A copper complex with 10 nuclei, in a field

An electron spin 1/2 has H = 300 Sᶻ + Σ A S·I (model values, MHz) with 1 × ⁶³Cu (I = 3/2, A = 50), 1 × ³¹P (I = 1/2, A = 10) and 8 × ³⁵Cl (I = 3/2, A = 5). Bound the lowest energy E at M = Sᶻ + Σ Iᶻ = −11/2, −1/2 and 21/2.

Bounds are rounded outwards (lower ones down, upper ones up), and the pieces' minima and the coefficients in Hψ/ψ are rounded down. Gains and percentages come from the printed bounds.

A star of bonds has no sign problem, so by Perron–Frobenius each group's total spin K is maximal in the lowest state, K = (3/2, 1/2, 12). Give each a piece A S·K + βSᶻ − μm, with m = Sᶻ + Kᶻ. These sum to H − μM if Σβ = 300 + 2μ, and then E ≥ μM + the sum of their minima. Their lower Breit–Rabi levels are −A/4 − μm − ½√(A²(K+½)² + 2Aβm + β²), or AK/2 ± β/2 − μm in the stretched states m = ±(K+½). With μ = 0, β = (241, 34, 25) gives E ≥ −164.307 − 20.221 − 44.280 = −228.808 at every M.

Barta's bound is E ≥ min Hψ/ψ for any ψ > 0, with the off-diagonal elements made negative. View a group as 2K qubits with n up, and take ψ = Π zⁿ. To the diagonal energy, flip-flops add −Σ|A|z(2K − n)/2 with the electron up, and −Σ|A|n/(2z) with it down.

M = −11/2. The basis state Sᶻ = −1/2, Kᶻ = (3/2, 1/2, −7) gives E ≤ −(300 + 50×3/2 + 10×1/2 − 5×7)/2 = −172.5. With μ = −3 the minima are:
  A = 50, β = 131, at m = 1: −12.5 + 3 − ½√(100² + 13100 + 131²) ≥ −109.826
  A = 10, β = 21, at m = 0: −2.5 − ½√(10² + 21²) ≥ −14.130
  A = 5, β = 142, at m = −15/2: −1.25 − 22.5 − ½√(62.5² − 10650 + 142²) ≥ −81.673
So E ≥ −109.826 − 14.130 − 81.673 + 16.5 = −189.129. With z = (3, 3, 1.67), Hψ/ψ is at least:
  electron up, Σn = 8: −260.2 + 100n₁ + 20n₂ + 6.675n₃, least at (0, 0, 8): −206.8
  electron down, Σn = 9: −80 − 33.334n₁ − 6.667n₂ − 3.998n₃, least at (3, 1, 5): −206.659
So E ≥ −206.8 by Barta. Diagonalizing 16 states certifies [−180.802, −180.801], with ⟨Kᶻ⟩ ≈ (1.44, 0.45, −6.92).

M = −1/2. The basis state Sᶻ = −1/2, Kᶻ = (3/2, 1/2, −2) gives E ≤ −(300 + 50×3/2 + 10×1/2 − 5×2)/2 = −185. With μ = −2.4 the minima are:
  A = 50, β = 134, at m = 1: −12.5 + 2.4 − ½√(100² + 13400 + 134²) ≥ −111.781
  A = 10, β = 21, at m = 0: −2.5 − ½√(10² + 21²) ≥ −14.130
  A = 5, β = 140.2, at m = −3/2: −1.25 − 3.6 − ½√(62.5² − 2103 + 140.2²) ≥ −78.095
So E ≥ −111.781 − 14.130 − 78.095 + 1.2 = −202.806. With z = (3.1, 3.1, 3), Hψ/ψ is at least:
  electron up, Σn = 13: −348 + 102.5n₁ + 20.5n₂ + 10n₃, least at (0, 0, 13): −218
  electron down, Σn = 14: −80 − 33.065n₁ − 6.613n₂ − 3.334n₃, least at (3, 1, 10): −219.148
So E ≥ −219.148 by Barta. Diagonalizing 16 states certifies [−193.686, −193.685], with ⟨Kᶻ⟩ ≈ (1.44, 0.46, −1.93).

M = 21/2. The basis state Sᶻ = −1/2, Kᶻ = (3/2, 1/2, 9) gives E ≤ −(300 + 50×3/2 + 10×1/2 + 5×9)/2 = −212.5. With μ = −1.5 the minima are:
  A = 50, β = 191, at m = 1: −12.5 + 1.5 − ½√(100² + 19100 + 191²) ≥ −139.044
  A = 10, β = 28, at m = 0: −2.5 − ½√(10² + 28²) ≥ −17.367
  A = 5, β = 78, at m = 17/2: −1.25 + 12.75 − ½√(62.5² + 6630 + 78²) ≥ −52.960
So E ≥ −139.044 − 17.367 − 52.960 − 15.75 = −225.121. With z = (4.29, 10.3, 21.6), Hψ/ψ is at least:
  electron up, Σn = 24: −1589.25 + 132.25n₁ + 56.5n₂ + 56.5n₃, least at (0, 1, 23): −233.25
  electron down, Σn = 25: −80 − 30.828n₁ − 5.486n₂ − 2.616n₃, least at (3, 1, 21): −232.906
So E ≥ −233.25 by Barta. Diagonalizing 15 states certifies [−218.6540, −218.6539], with ⟨Kᶻ⟩ ≈ (1.48, 0.49, 9.02).

Each bound's distance from the upper end of E's enclosure, relative to that end's gain below the basis state. The last two bounds optimize a log ψ that is quadratic in the n's:
M | gain | pieces | Barta | quadratic, lower | quadratic, upper
−11/2 | 8.301 | 100% | 313% | −183.05 (27%) | −180.783 (0.22%)
−1/2 | 8.685 | 105% | 293% | −195.90 (26%) | −193.669 (0.18%)
21/2 | 6.1539 | 105% | 237% | −219.66 (16%) | −218.6524 (0.024%)